A moment hierarchy for Fe₇V as a sulfide-bridged trigonal prism with both ends capped

Sites 1, 5, 6, 7 are Fe²⁺ (s = 2); sites 2, 3, 4 are Fe³⁺ (s = 5/2); site 8 is V³⁺ (s = 1). H = Σ J Sᵢ·Sⱼ over 15 bonds (model values, cm⁻¹):
J = 300 on 2–3, 2–4, 3–4
J = 200 on 1–2, 1–3, 1–4, 5–8, 6–8, 7–8
J = 100 on 2–5, 3–6, 4–7, 5–6, 5–7, 6–7
It has 405,000 states and 6 site symmetries. Enclose its ground-state energy E₀.

Bounds are rounded outwards (lower ones down, upper ones up). Gaps and percentages come from the printed bounds.

Luttinger–Tisza. As a matrix, J + diag(μ) ⪰ 0 for μ = 143 on {1}, 380 on {2,3,4}, 225 on {5,6,7} and 340 on {8}. Then H + ½Σ μSᵢ² is a sum of squares, and E₀ ≥ −½Σ μ s(s+1) = −½(143×6 + 3×380×8.75 + 3×225×6 + 340×2) ≥ −7781.5. With s² instead, unentangled states have ⟨H⟩ ≥ −5368.5.

Or split H into solvable pieces and their symmetry images, and add up the minima. S(A) sums the spins on the sites A:
  100 S(1,2,3,4)² ≥ 100×(1/2)×(3/2) = 75
  50 S(5,6,7,8)² ≥ 0
  50 S(2,3,4)² ≥ 50×(1/2)×(3/2) = 37.5
  100 S₅·S(2,8) ≥ −100×2×(7/2 + 1) = −900; likewise S₆·S(3,8) and S₇·S(4,8)
Pairs in several pieces get their full J: 200 + 100 = 300 on 2–3; 2×100 = 200 on 5–8 (and pairs equivalent by symmetry). Subtract the squares' s(s+1) terms, 250×6 + 450×8.75 + 50×2 = 5537.5. So E₀ ≥ 75 + 37.5 − 3×900 − 5537.5 = −8125. Luttinger–Tisza's optimum would make 100 S(1,2,3,4)² ≈ 50, below its minimum.

From above, couple spins of sizes a and b to c (a ⊗ b → c), step by step. In a coupled state Sᵢ acts as gᵢS(A) (projection theorem), with g = 1 at first. Joining A to B adds the energy K times the product S(A)·S(B), where K = Σ J gᵢgⱼ over the bonds between them:
  Align S(3,7) to 9/2: g = 4/9 for s = 2 and 5/9 for s = 5/2.
  S₅ with S₈, 2 ⊗ 1 → 1: product (2 − 6 − 2)/2 = −3, K = 200, energy −600; g scales by (6 − 3)/2 = 3/2 and −1/2.
  S(3,7) with S₆, 9/2 ⊗ 2 → 5/2: product (8.75 − 24.75 − 6)/2 = −11, K = 100×(5/9) + 100×(4/9) = 100, energy −1100; g scales by (24.75 − 11)/8.75 = 11/7 and −4/7.
  S₁ with S(5,8), 2 ⊗ 1 → 3: product (12 − 6 − 2)/2 = 2, K = 0, energy 0; g scales by (6 + 2)/12 = 2/3 and 1/3.
  S(3,6,7) with S₄, 5/2 ⊗ 5/2 → 1: product (2 − 8.75 − 8.75)/2 = −7.75, K = 300×(55/63) + 100×(44/63) = 20900/63, energy −161975/63; g scales by 1/2 and 1/2.
  S₂ with S(3,4,6,7), 5/2 ⊗ 1 → 3/2: product (3.75 − 8.75 − 2)/2 = −3.5, K = 300×(55/126) + 300×(1/2) = 5900/21, energy −2950/3; g scales by (8.75 − 3.5)/3.75 = 7/5 and −2/5.
  S(1,5,8) with S(2,3,4,6,7), 3 ⊗ 3/2 → 3/2: product (3.75 − 12 − 3.75)/2 = −6, K = 5570/27, energy −11140/9.
So E₀ ≤ −600 − 1100 − 161975/63 − 2950/3 − 11140/9 = −45445/7, with S = 3/2.

Matrix-product states of spin 1/2 keeping 10, 30 and 55 multiplets (2 s) certify E₀ ≤ −6724.4, −6740.8 and −6747.1. From below, minimize ⟨H⟩ over moments that obey ⟨O†O⟩ ≥ 0 for O in a growing span of operators, and two commutator conditions that any ground state meets. Quadratics are Sᵢ·Sⱼ, Sᵢ×Sⱼ and the symmetric traceless tensors SᵢᵃSⱼᵇ (also with i = j). Gaps are relative to the best trial energy, −6747.1:
  the identity and the 8 spins, which is Luttinger–Tisza with the best μ (9 moments, <0.1 s): E₀ ≥ −7780.5, gap 15%
  + quadratics on the 15 bonds (78 moments, <0.1 s): E₀ ≥ −6966.3, gap 3.2%
  + quadratics on 27 pairs within distance 2 (100 moments, 0.2 s): E₀ ≥ −6940.5, gap 2.9%
  + quadratics on all 28 pairs (100 moments, 0.2 s): E₀ ≥ −6915.3, gap 2.5%
  + ⟨[H, Sᵢ·Sⱼ×Sₖ]⟩ = 0 (100 moments, 0.2 s): E₀ ≥ −6908.8, gap 2.4%
  + ⟨[O†, [H, O]]⟩ ≥ 0 (100 moments, 0.9 s): E₀ ≥ −6887.8, gap 2.1%
  + Sᵢ(Sⱼ·Sₖ) and Sᵢ·Sⱼ×Sₖ on connected sites (551 moments, 2 s): E₀ ≥ −6805.4, gap 0.86%
So −850.68 ≤ E₀/8 ≤ −843.38. Entanglement gains at least −5368.5 + 6747.1 = 1378.6 cm⁻¹, and the enclosure's width, 58.3, is 4.2% of that.

The quadratics gain 865.2 in reaching −6915.3. That bound falls to −6995.8 (9% of the gain lost) without Sᵢ·Sⱼ, falls to −7665.5 (87% of the gain lost) without Sᵢ×Sⱼ and falls to −6917.2 (under 1% of the gain lost) without the tensors.

Uncertified mean ⟨Sᵢ·Sⱼ⟩ in the last relaxation (trial state in brackets), for 25 of the 28 pairs:
  distance 1: −1.50 (−1.71) on 3 pairs like 1–2, −3.44 (−3.25) on 3 pairs like 2–3, −5.63 (−5.65) on 3 pairs like 2–5, −1.99 (−2.17) on 3 pairs like 5–6, −0.88 (−0.75) on 3 pairs like 5–8
  distance 2: 1.17 (0.87) on 3 pairs like 1–5, 2.02 (2.07) on 6 pairs like 2–6
  distance 3: −2.03 (−2.12) on 1–8
The pieces' gap of 20% arises as the trial state's unrounded correlations give 100 S(1,2,3,4)² ≈ 250 against 75, 50 S(5,6,7,8)² ≈ 124 against 0, 50 S(2,3,4)² ≈ 338 against 37.5 and 100 S₅·S(2,8) ≈ −640 against −900.

With ⟨H⟩ at most the trial energy, quadratics and commutators certify that in any ground state ⟨Sᵢ·Sⱼ⟩, averaged over the 3 pairs like 1–2, is in [−2.21, −0.64], out of [−7, 5]. Likewise S(S+1) ≤ 9, so the total spin is at most 5/2.